Interstitial ordering on the NbO net, with V₁, V₂, V₃, V₄ and V₄′

The infinite NbO net consists of the integer points (x, y, z) with one or two odd coordinates, with metric R² = x² + y² + z². Each site has an occupation n = 0 or 1, and H = Σ V nᵢnⱼ, counting each pair once, with couplings labelled by symmetry class. The particles model guest atoms in the octahedral holes of a bcc metal, ignoring any lower symmetry of the host.

class | R² | example | pairs per site
1 | 1 | (1,0,0) to (1,1,0) | 2
2 | 2 | (1,0,0) to (0,1,0) | 4
3 | 3 | (1,1,0) to (0,0,1) | 4
4 | 4 | (0,1,0) to (2,1,0), a site at its midpoint | 2
4′ | 4 | (−1,0,0) to (1,0,0), no site at its midpoint | 1

Bound the least energy per site E₀ at each filling θ from 0 to 1/2, for (V₁, V₂, V₃, V₄, V₄′) = (10, 6, −4, −9, −3), (20, 20, 9, −20, −14), (8, 3, −1, 1, 1), (3, 1, 1, −1, −1) and (10, −1, 1, 2, 1).

With spatial averages θ = ⟨n⟩ and P = ⟨nᵢnⱼ⟩, the energy per site is E = 2V₁P₁ + 4V₂P₂ + 4V₃P₃ + 2V₄P₄ + V₄′P₄′. An inequality that holds in every state of a small cluster can be averaged over all the cluster's symmetry images. That makes it a linear constraint on these moments in any configuration, periodic or not. Below, a, b, c, … are the values on a cluster's sites, in order, and brackets give the classes of their pairs. Coexisting domains of two structures attain the chord between their points (θ, E). Kanamori's method proves a chord to be E₀ by writing E minus the chord as a sum of nonnegative terms.

For (10, 6, −4, −9, −3), E = 20P₁ + 24P₂ − 16P₃ − 18P₄ − 3P₄′. A search of periodic cells suggests these structures, with moments (θ, P₁, P₂, P₃, P₄, P₄′):
I: the empty lattice; (0, 0, 0, 0, 0, 0); E = 0
II: particles only where x + y ≡ 0 mod 2 (3-site cell); (1/3, 0, 0, 1/3, 1/3, 1/3); E = −37/3
III: vacancies only where y + z ≡ 0 mod 2 (3-site cell); (2/3, 1/3, 1/3, 2/3, 2/3, 2/3); E = −10

On the pair a (1,1,0), b (0,0,1) [in class 3], L₁ = ⟨b(1−a)⟩ = θ − P₃ ≥ 0.
On (0,1,0), (2,1,0) [in class 4], L₂ = ⟨b(1−a)⟩ = θ − P₄ ≥ 0.
On (−1,0,0), (1,0,0) [in class 4′], L₃ = ⟨b(1−a)⟩ = θ − P₄′ ≥ 0.
Chord I–II is exact, as E + 37θ = 16L₁ + 18L₂ + 3L₃ + 20P₁ + 24P₂ ≥ 0.
On the equilateral triangle a (1,0,0), b (0,1,0), c (0,0,1) [all pairs in class 2], the integer N = a+b+c has ⟨N⟩ = 3θ and ⟨N²⟩ = 3θ + 6P₂, so (N−1)(N−2) ≥ 0 gives L₄ = 1 − 3θ + 3P₂ ≥ 0.
On (1,0,0), (0,1,0), (1,1,0) [ac, bc in class 1; ab in 2], (a+b+c−1)(a+b+c−2) ≥ 0 gives L₅ = 1 − 3θ + 2P₁ + P₂ ≥ 0.
Chord II–III is exact, as E − (7θ − 44/3) = 16L₁ + 18L₂ + 3L₃ + (14/3)L₄ + 10L₅ ≥ 0.

So at chemical potential μ the ground state has θ = 1/3 for −37 < μ < 7. A linear program at fixed θ also bounds E₀, starting from the range that the one-site moment leaves each term alone (Fréchet's inequalities). At the θ of II these already give E₀ ≥ −37/3, which it attains. The L add nothing there.

For (20, 20, 9, −20, −14), E = 40P₁ + 80P₂ + 36P₃ − 40P₄ − 14P₄′. The candidates are:
I: θ = 0, E = 0
IV: particles only at (1,0,0), with periods (2,0,0), (0,2,0), (0,0,2) (6-site cell); (1/6, 0, 0, 0, 1/6, 1/6); E = −9
V: particles only at (0,1,0), (0,1,1), with periods (2,0,0), (0,2,0), (0,0,2) (6-site cell); (1/3, 1/6, 0, 0, 1/3, 1/3); E = −34/3
VI: particles only where y ≡ 0 mod 2 (6-site cell); (1/2, 1/3, 1/6, 0, 1/2, 1/2); E = −1/3

Chord I–IV is exact, as E + 54θ = 40L₂ + 14L₃ + 40P₁ + 80P₂ + 36P₃ ≥ 0.
On the octahedron a (1,0,0), b (0,1,0), c (1,1,0), d (0,0,1), e (1,0,1), f (0,1,1) [ac, ae, bc, bf, de, df in 1; ab, ad, bd, ce, cf, ef in 2; af, be, cd in 3], N = a+b+c+d+e+f has ⟨N⟩ = 6θ and ⟨N²⟩ = 6θ + 12P₁ + 12P₂ + 6P₃, so (N−1)(N−2) ≥ 0 gives L₆ = 1 − 6θ + 6P₁ + 6P₂ + 3P₃ ≥ 0.
Chord IV–V is exact, as E − (−14θ − 20/3) = 40L₂ + 14L₃ + (20/3)L₆ + 40P₂ + 16P₃ ≥ 0.
On the sites of L₆, N = a+b+c+d+e+f has ⟨N⟩ = 6θ and ⟨N²⟩ = 6θ + 12P₁ + 12P₂ + 6P₃, so (N−2)(N−3) ≥ 0 gives L₇ = 1 − 4θ + 2P₁ + 2P₂ + P₃ ≥ 0.
Chord V–VI is exact, as E − (66θ − 100/3) = 40L₂ + 14L₃ + (40/3)L₄ + 20L₇ + 16P₃ ≥ 0.
So θ = 1/6 for −54 < μ < −14 and θ = 1/3 for −14 < μ < 66. At θ = 1/2 the linear program's bound, with Fréchet's inequalities always kept, drops from −1/3 to −7 without L₄ and −7 without L₇. No other single L matters there.

For (8, 3, −1, 1, 1), E = 16P₁ + 12P₂ − 4P₃ + 2P₄ + P₄′. The candidates are:
I: θ = 0, E = 0
VII: particles only at (1,0,0), (0,1,1), with periods (2,2,0), (2,0,2), (0,2,2) (12-site cell); (1/6, 0, 0, 1/12, 0, 0); E = −1/3
II: θ = 1/3, E = −1/3
VIII: particles only at (0,1,0), (1,1,0), (0,0,1), (1,0,1), (0,1,2), (1,0,3), with periods (2,2,0), (2,0,2), (0,2,2) (12-site cell); (1/2, 1/6, 1/6, 5/12, 1/3, 1/3); E = 4

On (0,1,0), (2,1,0), (1,0,1) [ac, bc in 3; ab in 4], (a+b−c)(a+b−c−1) ≥ 0 gives L₈ = θ − 2P₃ + P₄ ≥ 0.
Chord I–VII is exact, as E + 2θ = 2L₈ + 16P₁ + 12P₂ + P₄′ ≥ 0.
On the regular octahedron a (0,0,−1), b (0,−1,0), c (−1,0,0), d (1,0,0), e (0,1,0), f (0,0,1) [ab, ac, ad, ae, bc, bd, bf, ce, cf, de, df, ef in 2; af, be, cd in 4′], N = a+b+c+d+e+f has ⟨N⟩ = 6θ and ⟨N²⟩ = 6θ + 24P₂ + 6P₄′, so (N−1)(N−2) ≥ 0 gives L₉ = 1 − 6θ + 12P₂ + 3P₄′ ≥ 0.
Chord VII–II is exact, as E + 1/3 = 2L₈ + (1/3)L₉ + 16P₁ + 8P₂ ≥ 0.
On the sites of L₉, N = a+b+c+d+e+f has ⟨N⟩ = 6θ and ⟨N²⟩ = 6θ + 24P₂ + 6P₄′, so (N−2)(N−3) ≥ 0 gives L₁₀ = 1 − 4θ + 4P₂ + P₄′ ≥ 0.
Chord II–VIII is exact, as E − (26θ − 9) = 8L₅ + 2L₈ + L₁₀ ≥ 0.
So θ = 1/6 for −2 < μ < 0 and θ = 1/3 for 0 < μ < 26. At θ = 1/3 the linear program's bound drops from −1/3 to −1 without L₈. No other single L matters there.

For (3, 1, 1, −1, −1), E = 6P₁ + 4P₂ + 4P₃ − 2P₄ − P₄′. The candidates are:
I: θ = 0, E = 0
IV: θ = 1/6, E = −1/2
IX: particles only at (1,0,0), (0,0,1), with periods (2,0,0), (0,2,0), (0,0,2) (6-site cell); (1/3, 0, 1/6, 0, 1/3, 1/3); E = −1/3
X: particles only where x + y + z ≡ 0 mod 2 (6-site cell); (1/2, 0, 1/2, 0, 1/2, 1/2); E = 1/2

Chord I–IV is exact, as E + 3θ = 2L₂ + L₃ + 6P₁ + 4P₂ + 4P₃ ≥ 0.
Chord IV–IX is exact, as E − (θ − 2/3) = 2L₂ + L₃ + (2/3)L₆ + 2P₁ + 2P₃ ≥ 0.
Chord IX–X is exact, as E − (5θ − 2) = 2L₂ + L₃ + 2L₇ + 2P₁ + 2P₃ ≥ 0.
So θ = 1/6 for −3 < μ < 1 and θ = 1/3 for 1 < μ < 5. At θ = 1/2 the linear program's bound drops from 1/2 to 1/6 without L₇. No other single L matters there.

For (10, −1, 1, 2, 1), E = 20P₁ − 4P₂ + 4P₃ + 4P₄ + P₄′. The candidates are:
I: θ = 0, E = 0
XI: particles only where x − y − z ≡ 0 mod 4 (12-site cell); (1/4, 0, 1/8, 0, 0, 0); E = −1/2
XII: particles only where x + y + z ≡ 0 mod 3 (9-site cell); (1/3, 0, 1/6, 1/12, 0, 0); E = −1/3
X: θ = 1/2, E = 1/2

On (1,0,0), (0,1,0), (2,1,0) [ab, ac in 2; bc in 4], (b+c−a)(b+c−a−1) ≥ 0 gives L₁₁ = θ − 2P₂ + P₄ ≥ 0.
Chord I–XI is exact, as E + 2θ = 2L₁₁ + 20P₁ + 4P₃ + 2P₄ + P₄′ ≥ 0.
On the tetrahedron a (−1,0,0), b (1,0,0), c (0,−1,1), d (0,1,1) [ac, ad, bc, bd in 3; cd in 4; ab in 4′], N = a+b+c+d has ⟨N⟩ = 4θ and ⟨N²⟩ = 4θ + 8P₃ + 2P₄ + 2P₄′, so (N−1)(N−2) ≥ 0 gives L₁₂ = 1 − 4θ + 4P₃ + P₄ + P₄′ ≥ 0.
Chord XI–XII is exact, as E − (2θ − 1) = 2L₁₁ + L₁₂ + 20P₁ + P₄ ≥ 0.
On (0,1,0), (1,1,0), (2,1,0) [ab, bc in 1; ac in 4], (a+b+c−1)(a+b+c−2) ≥ 0 gives L₁₃ = 1 − 3θ + 2P₁ + P₄ ≥ 0.
Chord XII–X is exact, as E − (5θ − 2) = 2L₁₁ + L₁₂ + L₁₃ + 18P₁ ≥ 0.
So θ = 1/4 for −2 < μ < 2 and θ = 1/3 for 2 < μ < 5. At θ = 1/2 the linear program's bound drops from 1/2 to 0 without L₁₂. No other single L matters there.

The searches whose results were kept took 1 s.